Free energy of the Ising ferromagnet on the stacked Shastry–Sutherland lattice

The infinite stacked Shastry–Sutherland lattice has sites A, B, C and D in each cell (x,y,z). The bonds are A–A(0,0,1), A–B, A–B(1,0,0), A–C, A–C(0,−1,0), A–D(1,−1,0), B–B(0,0,1), B–C, B–D, B–D(0,−1,0), C–C(0,0,1), C–D, C–D(1,0,0), D–D(0,0,1) and their translates, where a bare letter means cell 0. Each site has a spin + or −, and δᵢⱼ is 1 for equal spins and 0 otherwise. The Boltzmann weight has a factor (5/4)^δᵢⱼ for each bond. Up to a shift of the energy's zero, that is H = −ΣJσᵢσⱼ with βJ = 0.112. Z sums these weights on a box of N sites with free boundaries. Bound p = lim (ln Z)/N, which is −βf per site.

Bounds are rounded outwards (lower ones down, upper ones up), and the gaps between them come from the printed numbers.

The best product state found is uniform. By Gibbs–Bogoliubov, p is at least any state's entropy plus its mean log weight, here ln 2 + (7/4) ln(5/4), so p ≥ 1.0836.

Order the sites by z, then y, then x, then letter, and write the weight as a product of one factor W per site, which depends on that site and on a few earlier ones, its shield. Summing over the last site turns its W into a number R(shield), and so on backwards, so each site multiplies Z by between min R and max R. Moving a positive factor from some sites in one W to their translates in another leaves p unchanged, and can make R more even. Each site is numbered 0, and its shield 1, 2, … is the first k of its list, but always includes those before the semicolon, with which it interacts.
A: D(1,−1,0), C(0,−1,0), A(0,0,−1); D(0,−1,0), C(0,0,−1), A(−1,0,0), B(0,0,−1), B(1,0,−1), C(−1,0,0), D(1,0,−1)
B: A, A(−1,0,0), D(0,−1,0), B(0,0,−1); C(−1,0,0), C(0,0,−1), D(0,0,−1), A(0,1,−1), B(0,1,−1), D(1,0,−1)
C: B, A, C(0,0,−1); C(−1,0,0), A(0,1,−1), D(1,0,−1), D(0,0,−1), B(0,1,−1), B(1,1,−1), D(1,−1,0)
D: C, B, C(−1,0,0), D(0,0,−1); B(0,1,−1), A(−1,1,−1), D(−1,0,0), D(0,1,−1), C(−1,1,−1), C(0,1,−1)
Shield states are listed up to reversing all spins.

With nothing moved, only the sites that interact with site 0 matter.
A: W = (5/4)^(δ₀₁ + δ₀₂ + δ₀₃), so R(+++) = 125/64 + 1 = 189/64, R(++−) = R(+−+) = R(+−−) = 25/16 + 5/4 = 45/16.
B: W = (5/4)^(δ₀₁ + δ₀₂ + δ₀₃ + δ₀₄), so R(++++) = 625/256 + 1 = 881/256, R(++−−) = R(+−+−) = R(+−−+) = 2×25/16 = 25/8, and otherwise R = 205/64.
C: W = (5/4)^(δ₀₁ + δ₀₂ + δ₀₃), so R(+++) = 125/64 + 1 = 189/64, R(++−) = R(+−+) = R(+−−) = 25/16 + 5/4 = 45/16.
D: W = (5/4)^(δ₀₁ + δ₀₂ + δ₀₃ + δ₀₄), so R(++++) = 625/256 + 1 = 881/256, R(++−−) = R(+−+−) = R(+−−+) = 2×25/16 = 25/8, and otherwise R = 205/64.
Hence 45/16 × 25/8 × 45/16 × 25/8 ≤ e^(4p) ≤ 189/64 × 881/256 × 189/64 × 881/256, and 1.086 ≤ p ≤ 1.160.

At k = 4, move factors from 1,3 of B to 0,4 of A; 2,3 of B to 0,1 of A; 1,2 of D to 0,1 of C and 1,3 of D to 0,4 of C.
A: W = (5/4)^(δ₀₁ + δ₀₂ + δ₀₃) · (28/27)^(δ₀₁ + δ₀₄), so R(++++) = 2.100 + 1 = 3.100, R(+++−) = 2.0255 + 1.0370 ≈ 3.063, R(++−+) = R(+−++) = 1.680 + 1.250 = 2.930, R(++−−) = R(+−+−) = R(+−−−) = 1.6204 + 1.2963 ≈ 2.917, R(+−−+) = 1.344 + 1.563 = 2.907.
B: W = (5/4)^(δ₀₁ + δ₀₂ + δ₀₃ + δ₀₄) · (27/28)^(δ₁₃ + δ₂₃), so R(++++) = 2.270 + 0.930 = 3.200, R(+++−) = 1.816 + 1.162 = 2.978, R(++−+) = 1.953 + 1.250 = 3.203, R(++−−) = 2×1.5625 = 3.125, R(+−++) = R(+−−−) = 1.8834 + 1.2054 ≈ 3.089, R(+−+−) = R(+−−+) = 2×1.5067 ≈ 3.013.
C: W = (5/4)^(δ₀₁ + δ₀₂ + δ₀₃) · (28/27)^(δ₀₁ + δ₀₄), so R(++++) = 2.100 + 1 = 3.100, R(+++−) = 2.0255 + 1.0370 ≈ 3.063, R(++−+) = R(+−++) = 1.680 + 1.250 = 2.930, R(++−−) = R(+−+−) = R(+−−−) = 1.6204 + 1.2963 ≈ 2.917, R(+−−+) = 1.344 + 1.563 = 2.907.
D: W = (5/4)^(δ₀₁ + δ₀₂ + δ₀₃ + δ₀₄) · (27/28)^(δ₁₂ + δ₁₃), so R(++++) = 2.270 + 0.930 = 3.200, R(+++−) = 1.816 + 1.162 = 2.978, R(++−+) = R(+−++) = 1.8834 + 1.2054 ≈ 3.089, R(++−−) = R(+−+−) = 2×1.5067 ≈ 3.013, R(+−−+) = 2×1.5625 = 3.125, R(+−−−) = 1.250 + 1.953 = 3.203.
Hence, rounding outwards, 2.906 × 2.978 × 2.906 × 2.978 ≤ e^(4p) ≤ 3.101 × 3.204 × 3.101 × 3.204, and 1.079 ≤ p ≤ 1.149.

Next, arbitrary moved factors are optimized for each side separately, the lower one by a local search. The upper bound is then the Markov entropy decomposition, which replaces the entropy per site by that of a site given its shield. Gaps are relative to Δ = p − 1.0836, the gain over uniformly random states, which is 0.0246 at the midpoint of the best bounds.
k | shield states | p ≥ | p ≤ | gap/Δ | time
3 | 24 | 1.086 | 1.139 | 215% | 0.06 s
4 | 32 | 1.086 | 1.138 | 211% | 0.08 s
5 | 64 | 1.090 | 1.131 | 167% | 0.1 s
6 | 128 | 1.097 | 1.120 | 93% | 0.1 s
7 | 256 | 1.100 | 1.117 | 69% | 0.2 s
8 | 512 | 1.103 | 1.114 | 45% | 0.2 s
9 | 1,024 | 1.1036 | 1.1127 | 37% | 0.3 s
10 | 2,048 | 1.1041 | 1.1122 | 33% | 1 s

The Bethe approximation, 1.1054, is not excluded by the bounds. At k = 8, the upper bound is 1.160 with nothing moved, no better with one-site factors and 1.114 with pairs, as with all factors.

The local distribution that attains the k = 10 upper bound has, uncertified, ⟨δᵢⱼ⟩ = 0.585, against 0.500 in the product state. With the weight (5/4)^(δᵢⱼ) changed to w^(δᵢⱼ), the bounds on p are these.
w | product state ≥ | k = 8 ≥ | k = 8 ≤
8/7 | 0.926 | 0.9341 | 0.9361
6/5 | 1.012 | 1.0254 | 1.0309
5/4 | 1.083 | 1.103 | 1.114
4/3 | 1.196 | 1.227 | 1.253
3/2 | 1.489 | 1.501 | 1.541
2 | 2.434 | 2.4345 | 2.4388